Lowest level of a polyomino of 19 squares with hard, free and attractive walls

· · A · · ·
· · B C D E
· · F G H I
J K L M · ·
N O P Q · ·
· · R S · ·

In the union of these 19 unit squares, a particle has the energy ∫|∇ψ|² + ∮αψ², so that ∂ψ/∂n + αψ = 0 on the boundary. Here α = −1 along the bottom of NO and the left of R; α = 0 (free, or Neumann) along the top of A, the right of MQS and the top of CDE; and α = ∞ (hard, ψ = 0) on every other wall. Bound the lowest eigenvalue λ, in the continuum, and decide its sign. Then bound the probabilities of some well-occupied squares.

Bounds, including those on probabilities, are rounded outwards (lower ones down, upper ones up). Gaps and the probabilities' ranges come from the printed numbers.

Along a straight run of squares, the energy per unit probability is at least the lowest level of an interval with the same length and end coefficients.

direction | runs | length | α at the ends | level ≥
along x | A | 1 | ∞, ∞ | 9.869
along x | BCDE, FGHI | 4 | ∞, ∞ | 0.616
along x | JKLM, NOPQ | 4 | 0, ∞ | 0.154
along x | RS | 2 | −1, 0 | −1.067
along y | ABFLPR | 6 | 0, ∞ | 0.068
along y | CGMQS | 5 | 0, ∞ | 0.098
along y | DH, EI | 2 | 0, ∞ | 0.616
along y | JN, KO | 2 | −1, ∞ | −0.917

No square's two runs are cheaper than R's, so slicing gives λ ≥ −0.999.

From above, try a piecewise bilinear ψ with these corner values:

 ·  ·  0  0  ·  ·  ·
 ·  ·  0  0  1  0  0
 ·  ·  0  1  1  0  0
 0  0  0  3  0  0  0
 0  6  8  6  5  ·  ·
 0 18 14  6  4  ·  ·
 ·  ·  0  0  0  ·  ·

Summed over A to S, ∫|∇ψ|² = (0 + 4 + 4 + 6 + 0 + 34 + 24 + 4 + 0 + 144 + 304 + 208 + 124 + 1224 + 528 + 240 + 16 + 760 + 160)/6 = 1892/3 and ∫ψ² = (0 + 4 + 22 + 12 + 0 + 52 + 66 + 4 + 0 + 144 + 592 + 748 + 502 + 1872 + 5016 + 2712 + 1000 + 1264 + 304)/36 = 7157/18. The integral of ψ² is 1292/3 where α = −1. So λ ≤ 3600/7157 ≤ 0.5031.

Hersch's method gives each shared edge its own number p, and adds p∫ψ² over that edge to the energy on one side and −p∫ψ² on the other, which changes nothing in total. Each square then separates into intervals with these Robin coefficients at their ends (α at walls), and λ is at least the lowest square's level. The table gives each interval's two coefficients and its ground state, with rounded constants and coordinates measured within the square, and adds up the exact levels, each rounded down.

square | x ends: ground state | y ends: ground state | level ≥
A | (∞, ∞): sin(πx) | (−3.09, 0): cosh(3.10(1−y)) | 9.869 − 9.626 = 0.243
B | (∞, −0.86): sin(0.639x) | (−0.83, 3.09): sinh(0.418(1−y) + 0.14) | 0.408 − 0.175 = 0.233
C | (0.86, 0.24): cos(0.969x − 0.73) | (−0.58, 0): cosh(0.843(1−y)) | 0.938 − 0.712 = 0.226
D | (−0.24, 1.11): sin(0.682(1−x) + 0.55) | (−0.21, 0): cosh(0.475(1−y)) | 0.464 − 0.226 = 0.238
E | (−1.11, ∞): sinh(0.581(1−x)) | (0.74, 0): cos(0.767(1−y)) | −0.338 + 0.588 = 0.250
F | (∞, −0.16): sin(1.46x) | (−1.33, 0.83): cosh(1.37(1−y) + 0.70) | 2.136 − 1.885 = 0.251
G | (0.16, 1.6): cos(1.11x − 0.14) | (−0.93, 0.58): cosh(0.999(1−y) + 0.66) | 1.228 − 0.999 = 0.229
H | (−1.6, 1.16): cosh(1.62(1−x) + 0.90) | (∞, 0.21): sin(1.69y) | −2.628 + 2.870 = 0.242
I | (−1.16, ∞): sinh(0.704(1−x)) | (∞, −0.74): sin(0.861y) | −0.496 + 0.740 = 0.244
J | (∞, −0.57): sin(1.09x) | (−1.3, ∞): sinh(0.978(1−y)) | 1.184 − 0.956 = 0.228
K | (0.57, −0.2): cos(0.477x − 0.87) | (−1, ∞): (1−y) | 0.227
L | (0.2, 0.24): cos(0.651x − 0.30) | (−0.67, 1.33): sinh(0.436(1−y) + 0.34) | 0.423 − 0.190 = 0.233
M | (−0.24, 0): cosh(0.510(1−x)) | (−0.16, 0.93): cos(0.701y + 0.22) | −0.261 + 0.490 = 0.229
N | (∞, −0.58): sin(1.08x) | (−1, 1.3): sinh(0.956(1−y) + 0.94) | 1.159 − 0.914 = 0.245
O | (0.58, 0.8): cos(1.11x − 0.48) | (−1, 1): exp(−y) | 1.227 − 1.000 = 0.227
P | (−0.8, 0.42): cosh(0.902(1−x) + 0.50) | (0.49, 0.67): cos(1.02y − 0.45) | −0.814 + 1.050 = 0.236
Q | (−0.42, 0): cosh(0.697(1−x)) | (0.67, 0.16): cos(0.852y − 0.67) | −0.486 + 0.725 = 0.239
R | (−1, 0.57): cosh(1.07(1−x) + 0.59) | (∞, −0.49): sin(1.18y) | −1.154 + 1.382 = 0.228
S | (−0.57, 0): cosh(0.835(1−x)) | (∞, −0.67): sin(0.963y) | −0.697 + 0.927 = 0.230

Hence λ ≥ 0.226, set by C. Subdividing tightens this. Each row below uses the optimal p on its grid for the lower bound, and Rayleigh–Ritz with piecewise biquadratic functions for the upper one. The best trial state's kinetic energy is 1.69. Graded parts grow as 1:3:5:… from both ends.

parts per side | numbers p | functions | lower | upper | gap/kinetic energy | time
1 | 26 | 69 | 0.232 | 0.317 | 5.0% | 10 ms
2 equal | 128 | 293 | 0.270 | 0.307 | 2.2% | 20 ms
4 graded | 560 | 1197 | 0.288 | 0.302 | 0.83% | 70 ms
8 graded | 2336 | 4829 | 0.2954 | 0.2998 | 0.26% | 0.3 s
16 graded | 9536 | 19389 | 0.2978 | 0.2994 | 0.095% | 1.4 s

The attraction is too weak to pull λ below zero, which the printed certificate is the first to prove.

Add a potential ±v where the ground state has probability P. As a trial state it gives λ(±v) ≤ λ ± vP, so with λ ≤ 0.2994, Hersch's lower bounds on λ(+v) and λ(−v) confine P.

place | v | λ(+v) ≥ | λ(−v) ≥ | proved range of P | best trial state
O | 0.2 | 0.3747 | 0.2136 | 37.6% to 42.9% | 40.5%
P | 0.5 | 0.3694 | 0.2155 | 14.0% to 16.8% | 15.4%
N | 0.2 | 0.3247 | 0.2669 | 12.6% to 16.3% | 14.5%
R | 0.5 | 0.3294 | 0.2584 | 6.0% to 8.2% | 7.1%